One electron on the bare nuclei of C₄H₇N (SMILES C#CCCN)

The 12 nuclei of C₄H₇N are fixed by this idealized Z-matrix, in bohr and degrees:
C1
C2 C1 2.25
C3 C2 2.8 C1 180
C4 C3 2.9 C2 111
N5 C4 2.75 C3 112 C2 180
H6 C1 2 C2 180
H7 C3 2.05 C2 110 C4 −120
H8 C3 2.05 C2 109 C4 120
H9 C4 2.05 C3 110 C2 55
H10 C4 2.05 C3 110 C2 −60
H11 N5 1.95 C4 109 C3 180
H12 N5 1.95 C4 110 C3 −65
One nonrelativistic electron in ℝ³ has H = −½Δ − Σ Zᵢ/rᵢ in atomic units. We enclose the deepest levels of this ion, C₄H₇N³⁷⁺.

Bounds are rounded outwards (lower ones down, upper ones up). Percentages come from the printed numbers.

Near a nucleus Z, the other 11 attract by Φ + U₁ + U₂ + …, where the multipole Uₗ has the angular mean square (Mₗrˡ)²/(2l+1), so M₁ is the field. Its 1s level should be near e = −Z²/2 − Φ. Distances are shown rounded, but all sums use them unrounded.
C1: Φ = 6/2.25 + 6/5.05 + 6/6.66 + 7/9.26 + 1/2 + 1/6.07 + 1/6.04 + 1/6.69 + 1/6.79 + 1/10.5 + 1/9.87 ≈ 6.835, so e ≈ −24.835. The fields, 1.2 from C2, 0.25 from H6, 0.24 from C3, 0.14 from C4 and 7 more, combine to M₁ = 1.48; M₂ = 0.734 and M₃ = 0.184.
C2: Φ = 6/2.25 + 6/2.8 + 6/4.70 + 7/7.14 + 1/4.25 + 1/3.996 + 1/3.97 + 1/5.10 + 1/5.17 + 1/8.54 + 1/7.72 ≈ 8.440, so e ≈ −26.440. The fields, 1.2 from C1, 0.77 from C3, 0.27 from C4, 0.14 from N5 and 7 more, combine to M₁ = 0.253; M₂ = 0.883 and M₃ = 0.135.
C3: Φ = 6/5.05 + 6/2.8 + 6/2.9 + 7/4.68 + 1/7.05 + 2×1/2.05 + 2×1/4.08 + 1/6.37 + 1/5.17 ≈ 8.852, so e ≈ −26.852. The fields, 0.77 from C2, 0.71 from C4, 0.32 from N5, 0.24 from H7 and 7 more, combine to M₁ = 0.824; M₂ = 0.278 and M₃ = 0.233.
C4: Φ = 6/6.66 + 6/4.70 + 6/2.9 + 7/2.75 + 1/8.53 + 1/4.05 + 1/4.06 + 2×1/2.05 + 1/3.85 + 1/3.88 ≈ 8.896, so e ≈ −26.896. The fields, 0.93 from N5, 0.71 from C3, 0.27 from C2, 0.24 from H9 and 7 more, combine to M₁ = 0.760; M₂ = 0.323 and M₃ = 0.246.
N5: Φ = 6/9.26 + 6/7.14 + 6/4.68 + 6/2.75 + 1/11.2 + 1/5.11 + 1/5.14 + 1/3.99 + 1/3.90 + 2×1/1.95 ≈ 6.962, so e ≈ −31.462. The fields, 0.79 from C4, 0.27 from C3, 0.26 from H11, 0.26 from H12 and 7 more, combine to M₁ = 1.21; M₂ = 0.313 and M₃ = 0.193.

Cutting space into disjoint balls and their exterior, with Neumann conditions, lowers every level. For a nucleus alone in a ball of radius d, the slopes of hydrogen's regular s and p solutions at Zd give floors, in units of Z²: N (d = 0.8) has its first two levels above −0.503×49 and −0.181×49; C (d = 0.9) has its first two levels above −0.504×36 and −0.183×36; H (d = 0.6) has no level under −2.557. In C4's ball the others attract by at most Σ Z/(distance − 0.9) ≈ 6/5.76 + 6/3.80 + 6/2 + 7/1.85 + 1/7.63 + 1/3.15 + 1/3.16 + 2×1/1.15 + 1/2.95 + 1/2.98, which rounds up to 12.6. The exterior's potential is harmonic, so it is lowest on some ball's surface. For each ball, here are that attraction, the floors under its first two levels, and the floor under the potential on its surface.
ball | others | first | second | surface
C1 | 9.7 | −27.9 | −16.3 | −16.4
C2 | 12.1 | −30.3 | −18.7 | −18.8
C3 | 12.5 | −30.7 | −19.1 | −19.2
C4 | 12.6 | −30.8 | −19.2 | −19.3
N5 | 9.3 | −34.0 | −18.2 | −18.1
H8 (the worst H) | 11.7 | −14.3 | – | −13.4
So at most 5 levels lie under ρ = −19.3, set by C4's surface, and the ground energy is at least −34, against −722 for the united atom.

With that count, Temple's lower bound lies about σ²/(−19.3 − e) under the energy of a trial function with variance σ². A plain 1s has σ² ≈ M₁²/Z² + 9M₂²/2Z⁴ + 45M₃²/Z⁶. The factor 1 + Σ Uₗ(1/(lZ²) + r/((l+1)Z)), over l ≤ L, cancels those multipoles and gains about 9M₁²/4Z⁴ + 15M₂²/2Z⁶ + 525M₃²/8Z⁸.
C1: σ² ≈ 1.48²/36 + 0.734²/288 + 0.184²/1037 ≈ 0.063, and with every remainder bounded it is at most 0.064, costing 0.064/5.54 = 0.012. Polarizing gains 0.0038 + 8.7×10⁻⁵ + 1.3×10⁻⁶, and leaves σ² ≤ 0.0028, 0.00028, 0.00021 for L = 1, 2, 3.
C2: σ² ≈ 0.253²/36 + 0.883²/288 + 0.135²/1037 ≈ 0.0045, and with every remainder bounded it is at most 0.0047, costing 0.0047/7.14 = 0.00066. Polarizing gains 0.00011 + 0.00013 + 7.1×10⁻⁷, and leaves σ² ≤ 0.0029, 4.7×10⁻⁵, 2.6×10⁻⁵ for L = 1, 2, 3.
C3: σ² ≈ 0.824²/36 + 0.278²/288 + 0.233²/1037 ≈ 0.019, and with every remainder bounded it is at most 0.020, costing 0.020/7.55 = 0.0026. Polarizing gains 0.0012 + 1.2×10⁻⁵ + 2.1×10⁻⁶, and leaves σ² ≤ 0.00037, 8.8×10⁻⁵, 2.1×10⁻⁵ for L = 1, 2, 3.
C4: σ² ≈ 0.760²/36 + 0.323²/288 + 0.246²/1037 ≈ 0.016, and with every remainder bounded it is at most 0.017, costing 0.017/7.60 = 0.0022. Polarizing gains 0.0010 + 1.7×10⁻⁵ + 2.4×10⁻⁶, and leaves σ² ≤ 0.00047, 9.4×10⁻⁵, 1.9×10⁻⁵ for L = 1, 2, 3.
N5: σ² ≈ 1.21²/49 + 0.313²/534 + 0.193²/2614 ≈ 0.030, and with every remainder bounded it is at most 0.031, costing 0.031/12.2 = 0.0025. Polarizing gains 0.0014 + 6.2×10⁻⁶ + 4.2×10⁻⁷, and leaves σ² ≤ 0.00028, 3.7×10⁻⁵, 1.9×10⁻⁵ for L = 1, 2, 3.

Lehmann's method treats the 5 functions together: if (H−λ)(H−ρ) is negative on the span of m of them, m levels lie between λ and ρ. Terms between sites are bounded by Cauchy–Schwarz. This and Ritz's upper bounds take 0.6 s of interval arithmetic. The table has each level's enclosure without polarization, its widths before rounding as L grows, and the best enclosure.
level | near | L=0 | widths at L=1, 2, 3 | best | width/Φ
1 | N5 | [−31.4650, −31.4624] | 2×10⁻⁵, 3×10⁻⁶, 1×10⁻⁶ | [−31.463832, −31.463830] | 3×10⁻⁵%
2 | C4 | [−26.8979, −26.8956] | 6×10⁻⁵, 2×10⁻⁵, 6×10⁻⁶ | [−26.896717, −26.896710] | 8×10⁻⁵%
3 | C3 | [−26.8545, −26.8518] | 5×10⁻⁵, 1×10⁻⁵, 7×10⁻⁶ | [−26.853079, −26.853071] | 9×10⁻⁵%
4 | C2 | [−26.44114, −26.44047] | 0.0004, 9×10⁻⁶, 7×10⁻⁶ | [−26.440718, −26.440711] | 8×10⁻⁵%
5 | C1 | [−24.847, −24.834] | 0.0005, 6×10⁻⁵, 4×10⁻⁵ | [−24.83889, −24.83883] | 0.0009%

The C levels spread over at least 2.05, from C4 up to C1. To more digits C1's e is in [−24.8349030, −24.8349029], so level 5 lies between 0.00392 and 0.00399 below it. The balls' −34 was 8.1% too low.